The vorticity at which a superconducting disc nucleates in a non-uniform field

The linearized Ginzburg–Landau operator H = (−i∇ − A)² acts on the continuum disc r < 1, with ∂ψ/∂r = 0 at r = 1. The field is B = 10 + 4r², plus a line of 0.25 flux quanta at the centre, where ψ vanishes, so A_φ = 0.25/r + 5r + r³. Which angular factor e^(imφ) has the lowest level E, and what is E?

Bounds are rounded outwards (lower ones down, upper ones up). Gaps come from the printed numbers.

The enclosed flux is Φ = 0.25 + 5r² + r⁴ quanta, and sector m has the potential (m − Φ)²/r². Since 0.25 ≤ Φ ≤ 6.25, any m < 0 or m > 7 has a higher potential everywhere than the nearer of those two, and can't be lowest. Put x = r² and write the radial function as r^|m − 0.25| f(x). For f > 0 obeying the boundary conditions, a sector's lowest level lies within the range of Hf/f (Barta). When its numerator and denominator are expanded in x^j(1 − x)^(n − j), with n the larger degree, Hf/f is a weighted mean of the ratios of their coefficients. Numerical solutions suggest separating the sectors at 6.34.

m = 3: Hf = [−8x f″ − 30f′ − (55 − 39x − 20x² − 2x³)f]/2, with f′(1) = −(11/8)f(1).
  f = 604 − 1362x + 1522x² − 1039x³ + 468x⁴ − 131x⁵ + 18x⁶, f′ = −1362 + 3044x − 3117x² + 1872x³ − 655x⁴ + 108x⁵,
  Hf/f = (7640 − 17206x + 18634x² − 10617x³ + 2065x⁴ + 161x⁵ + 1183x⁶ − 982x⁷ + 98x⁸ + 36x⁹)/(1208 − 2724x + 3044x² − 2078x³ + 936x⁴ − 262x⁵ + 36x⁶).
The ratios are 7640/1208 ≈ 6.325, 51554/8148 ≈ 6.327, 156026/24740 ≈ 6.307, 279813/44430 ≈ 6.298, 328781/52056 ≈ 6.316, 261641/41316 ≈ 6.333, 140551/22256 ≈ 6.315, 49514/7866 ≈ 6.295, 10500/1660 ≈ 6.325, 1012/160 ≈ 6.325, all below 6.34.

m = 0: Hf = [−8x f″ − 10f′ + (5 + 51x + 20x² + 2x³)f]/2, with f′(1) = −(1/8)f(1).
  f = 22 − 27x + 13x², f′ = −27 + 26x,
  Hf/f = (380 + 519x − 872x² + 167x³ + 206x⁴ + 26x⁵)/(44 − 54x + 26x²).
The ratios are 380/44 ≈ 8.64, 2419/166 ≈ 14.57, 5004/250 ≈ 20.02, 4465/194 ≈ 23.02, 1900/82 ≈ 23.17, 426/16 ≈ 26.63, all above 6.34.

m = 1: Hf = [−8x f″ − 14f′ − (15 − 47x − 20x² − 2x³)f]/2, with f′(1) = −(3/8)f(1).
  f = 47 − 102x + 101x² − 49x³ + 11x⁴, f′ = −102 + 202x − 147x² + 44x³,
  Hf/f = (723 − 705x − 959x² + 1864x³ − 652x⁴ − 261x⁵ + 122x⁶ + 22x⁷)/(94 − 204x + 202x² − 98x³ + 22x⁴).
The ratios are 723/94 ≈ 7.69, 4356/454 ≈ 9.59, 9994/952 ≈ 10.50, 11799/1142 ≈ 10.33, 8419/860 ≈ 9.79, 3985/412 ≈ 9.67, 1136/118 ≈ 9.63, 154/16 ≈ 9.63, all above 6.34.

m = 2: Hf = [−8x f″ − 22f′ − (35 − 43x − 20x² − 2x³)f]/2, with f′(1) = −(7/8)f(1).
  f = 52 − 114x + 116x² − 59x³ + 13x⁴, f′ = −114 + 232x − 177x² + 52x³,
  Hf/f = (688 − 734x − 1196x² + 2485x³ − 900x⁴ − 389x⁵ + 142x⁶ + 26x⁷)/(104 − 228x + 232x² − 118x³ + 26x⁴).
The ratios are 688/104 ≈ 6.62, 4082/500 ≈ 8.16, 8848/1048 ≈ 8.44, 9575/1262 ≈ 7.59, 6480/954 ≈ 6.79, 3299/454 ≈ 7.27, 1036/126 ≈ 8.22, 122/16 ≈ 7.63, all above 6.34.

m = 4: Hf = [−8x f″ − 38f′ − (75 − 35x − 20x² − 2x³)f]/2, with f′(1) = −(15/8)f(1).
  f = 1115 − 2574x + 2879x² − 1978x³ + 909x⁴ − 280x⁵ + 54x⁶ − 5x⁷, f′ = −2574 + 5758x − 5934x² + 3636x³ − 1400x⁴ + 324x⁵ − 35x⁶,
  Hf/f = (14187 − 32793x + 36721x² − 25567x³ + 13027x⁴ − 6259x⁵ + 3384x⁶ − 1517x⁷ + 345x⁸ + 8x⁹ − 10x¹⁰)/(2230 − 5148x + 5758x² − 3956x³ + 1818x⁴ − 560x⁵ + 108x⁶ − 10x⁷).
The ratios are 14187/2230 ≈ 6.362, 109077/17152 ≈ 6.359, 379999/59776 ≈ 6.357, 790093/124380 ≈ 6.352, 1086904/171218 ≈ 6.348, 1034578/163032 ≈ 6.346, 690471/108830 ≈ 6.344, 319328/50338 ≈ 6.344, 98061/15458 ≈ 6.344, 18082/2850 ≈ 6.345, 1526/240 ≈ 6.358, all above 6.34.

m = 5: Hf = [−8x f″ − 46f′ − (95 − 31x − 20x² − 2x³)f]/2, with f′(1) = −(19/8)f(1).
  f = 94 − 224x + 247x² − 156x³ + 56x⁴ − 9x⁵, f′ = −224 + 494x − 468x² + 224x³ − 45x⁴,
  Hf/f = (1374 − 2482x + 487x² + 2505x³ − 2154x⁴ − 35x⁵ + 529x⁶ − 68x⁷ − 18x⁸)/(188 − 448x + 494x² − 312x³ + 112x⁴ − 18x⁵).
The ratios are 1374/188 ≈ 7.31, 8510/1056 ≈ 8.06, 21585/2622 ≈ 8.23, 30249/3772 ≈ 8.02, 26986/3442 ≈ 7.84, 16213/2038 ≈ 7.96, 6205/764 ≈ 8.12, 1334/166 ≈ 8.04, 138/16 ≈ 8.63, all above 6.34.

m = 6: Hf = [−8x f″ − 54f′ − (115 − 27x − 20x² − 2x³)f]/2, with f′(1) = −(23/8)f(1).
  f = 119 − 285x + 291x² − 148x³ + 31x⁴, f′ = −285 + 582x − 444x² + 124x³,
  Hf/f = (1705 − 96x − 7700x² + 9743x³ − 2311x⁴ − 1541x⁵ + 324x⁶ + 62x⁷)/(238 − 570x + 582x² − 296x³ + 62x⁴).
The ratios are 1705/238 ≈ 7.16, 11839/1096 ≈ 10.80, 27529/2160 ≈ 12.74, 29478/2394 ≈ 12.31, 17416/1628 ≈ 10.70, 7349/678 ≈ 10.84, 2140/158 ≈ 13.54, 186/16 ≈ 11.63, all above 6.34.

m = 7: Hf = [−8x f″ − 62f′ − (135 − 23x − 20x² − 2x³)f]/2, with f′(1) = −(27/8)f(1).
  f = 157 − 397x + 420x² − 218x³ + 46x⁴, f′ = −397 + 840x − 654x² + 184x³,
  Hf/f = (3419 − 1594x − 11679x² + 15640x³ − 3618x⁴ − 2462x⁵ + 484x⁶ + 92x⁷)/(314 − 794x + 840x² − 436x³ + 92x⁴).
The ratios are 3419/314 ≈ 10.89, 22339/1404 ≈ 15.91, 50556/2670 ≈ 18.93, 53000/2844 ≈ 18.64, 29937/1858 ≈ 16.11, 11623/744 ≈ 15.62, 3240/166 ≈ 19.52, 282/16 ≈ 17.63, all above 6.34.

So the ground state has m = 3. Polynomials fitted to flatten Hf/f about the numerical energies, checked exactly, for it and for m = 4, which lies about 0.0326 higher:
degree | E ≥ | E ≤ | m = 4 level ≥ | ≤ | E's gap/splitting | seconds
3 | 3.0 | 8.6 | 2.2 | 9.2 | 170 | 0.01
4 | 5.91 | 6.68 | 5.84 | 6.81 | 24 | 0.02
6 | 6.3141 | 6.3173 | 6.3462 | 6.3502 | 0.098 | 0.03
8 | 6.315673 | 6.315696 | 6.348223 | 6.348249 | 7.1e-4 | 0.03
11 | 6.3156844722 | 6.3156844769 | 6.3482359854 | 6.3482359893 | 1.4e-7 | 0.05

The candidate sectors' lowest levels are about 15.292 (m = 0), 9.428 (m = 1), 7.642 (m = 2), 6.31568 (m = 3), 6.34824 (m = 4), 8.129 (m = 5), 11.827 (m = 6) and 17.524 (m = 7). The commutator bound H ≥ B would claim 10, which is false here: it omits a boundary term.

The lowest sector as B is scaled, with the flux line fixed:
factor | m | lower | upper
0.3 | 1 | 1.4883 | 1.4884
0.55 | 2 | 3.1695 | 3.1696
0.85 | 3 | 5.0869 | 5.0870
1 | 3 | 6.3156 | 6.3157
1.1 | 4 | 6.8536 | 6.8537